Effective mass along ∇z from the ground state's density, in a hexagonal lattice with space group P6₃cm

In the infinite continuum, H = −∇² + (∇²√ρ)/√ρ has ground state √ρ, where

ρ = 1 − 0.15 C₁ − 0.3 C₂
C₁ = [cos x + cos y + cos(x − y)] sin 2z
C₂ = [sin(2x − y) − sin(x − 2y) − sin(x + y)] cos z

The coordinates are the phases of the reciprocal basis vectors, in which ∇² = ∂x² + ∂x∂y + ∂y² + 0.5∂z². For small k along ∇z the lowest band is φ|k|². Bound φ = m/m*, which is also a mean-field condensate's superfluid fraction at this density.

Bounds are rounded outwards (lower ones down, upper ones up). Percentages come from the printed numbers.

For periodic u, the state √ρ exp(iκ(z + u)) has energy κ²J, where J = ⟨ρ|∇(z + u)|²⟩ is a mean over the cell. The best u is exact to order κ², so φ = min J/0.5. Subdividing the cell proves 0.22 ≤ ρ ≤ 1.78, so φ ≥ 0.22. By Cauchy–Schwarz, any conserved current also gives a lower bound. A uniform one gives φ ≥ 1/⟨1/ρ⟩ ≥ 0.89, and straight streamlines (Leggett) the mean of each line's harmonic mean, φ ≥ 0.90. At fixed z, ρ averages to 1, so no u(z) improves on φ ≤ 1.

Any u has a residual r = ∇·ρ∇(z + u), and correcting it would lower J by exactly ⟨r (−∇·ρ∇)⁻¹ r⟩. Replacing ρ there by its extremes puts the minimum between J − R/0.22 and J − R/1.78, where R = ⟨r (−∇²)⁻¹ r⟩. These twelve waves are needed, with −∇²f = tf:

wave | t | mean square
f₁ = [cos x + cos y + cos(x − y)] cos 2z | 3 | 3/4
f₂ = [sin(2x − y) − sin(x − 2y) − sin(x + y)] sin z | 3.5 | 3/4
f₃ = sin 2z | 2 | 1/2
f₄ = [cos(2x − y) + cos(x − 2y) + cos(x + y)] sin 2z | 5 | 3/4
f₅ = [sin(3x − 2y) + sin(3x − y) − sin(2x − 3y) − sin(2x + y) − sin(x − 3y) − sin(x + 2y)] cos z | 7.5 | 3/2
f₆ = sin 4z | 8 | 1/2
f₇ = [cos x + cos y + cos(x − y)] sin 4z | 9 | 3/4
f₈ = [cos 3x + cos 3y + cos(3x − 3y)] sin 2z | 11 | 3/4
f₉ = [cos(2x − y) + cos(x − 2y) + cos(x + y)] sin 4z | 11 | 3/4
f₁₀ = [sin(3x − 2y) + sin(3x − y) − sin(2x − 3y) − sin(2x + y) − sin(x − 3y) − sin(x + 2y)] cos 3z | 11.5 | 3/2
f₁₁ = [cos 2x + cos 2y + cos(2x − 2y)] sin 4z | 12 | 3/4
f₁₂ = [cos(4x − 2y) + cos(2x − 4y) + cos(2x + 2y)] sin 2z | 14 | 3/4

∇z·∇C₁ = f₁ and ∇z·∇C₂ = −0.5 f₂. So u = 0 has r = −0.15 f₁ + 0.15 f₂ and R = 0.15²×(3/4)/3 + 0.15²×(3/4)/3.5 ≈ 0.01045, giving 0.905 ≤ φ ≤ 0.989. Next vary u in f₁ and f₂.

−∇·(C₁∇f₁) = 3 f₆ + (9/4) f₇ + (11/4) f₉ + (3/2) f₁₁
−∇·(C₂∇f₁) = (7/8) f₅ + (11/8) f₁₀
−∇·(C₁∇f₂) = f₅ − (3/2) f₁₀
−∇·(C₂∇f₂) = (3/4) f₃ − (5/4) f₄ + (11/4) f₈ − (7/4) f₁₂

With coefficients c₁ and c₂, J = 0.5 + 0.225 c₁ − 0.225 c₂ + 2.25 c₁² + 2.625 c₂². Near its minimum, u = −0.05 f₁ + 0.043 f₂ has J ≈ 0.489554 and
r = −0.0005 f₂ + 0.009675 f₃ − 0.016125 f₄ − 0.006675 f₅ − 0.0225 f₆ − 0.016875 f₇ + 0.035475 f₈ − 0.020625 f₉ − 0.0303 f₁₀ − 0.01125 f₁₁ − 0.022575 f₁₂.
Then R ≈ 0.0003965 (its largest parts being 30% from f₁₀, 22% from f₈ and 9.8% from f₄), so 0.9755 ≤ φ ≤ 0.9787. The best u has the symmetry of ∇z·∇ρ, and all such waves up to a cutoff give:

symmetrized waves in u | J/0.5 ≤ | φ ≥ | φ ≤ | width/(1 − φ) | time
8 with t ≤ 3.5 | 0.9791 | 0.9756 | 0.9787 | 14% | 1 ms
20 with t ≤ 8 | 0.9789 | 0.9761 | 0.9786 | 11% | 0.9 ms
47 with t ≤ 15.5 | 0.97826 | 0.97801 | 0.97823 | 1.0% | 10 ms
105 with t ≤ 28 | 0.978193 | 0.978164 | 0.978190 | 0.12% | 2 ms
235 with t ≤ 50 | 0.9781850 | 0.9781822 | 0.9781847 | 0.011% | 8 ms
521 with t ≤ 87 | 0.97818413 | 0.97818400 | 0.97818412 | 0.00055% | 32 ms

So 1.02230242 ≤ m*/m ≤ 1.02230256. Second order in ρ − 1 gives 1 − 0.01045/0.5, which is provably too high, by about 4.2% of 1 − φ. Along ∇x, φ lies in [0.9659, 0.9660], so that direction is heavier.

Changing the modulation gives:

ρ | second order | certified φ
1 − 0.075 C₁ − 0.15 C₂ | 0.9948 | [0.9947, 0.9948]
1 − 0.3 C₂ | 0.9904 | [0.9899, 0.9900]
1 − 0.15 C₁ | 0.9888 | [0.9885, 0.9886]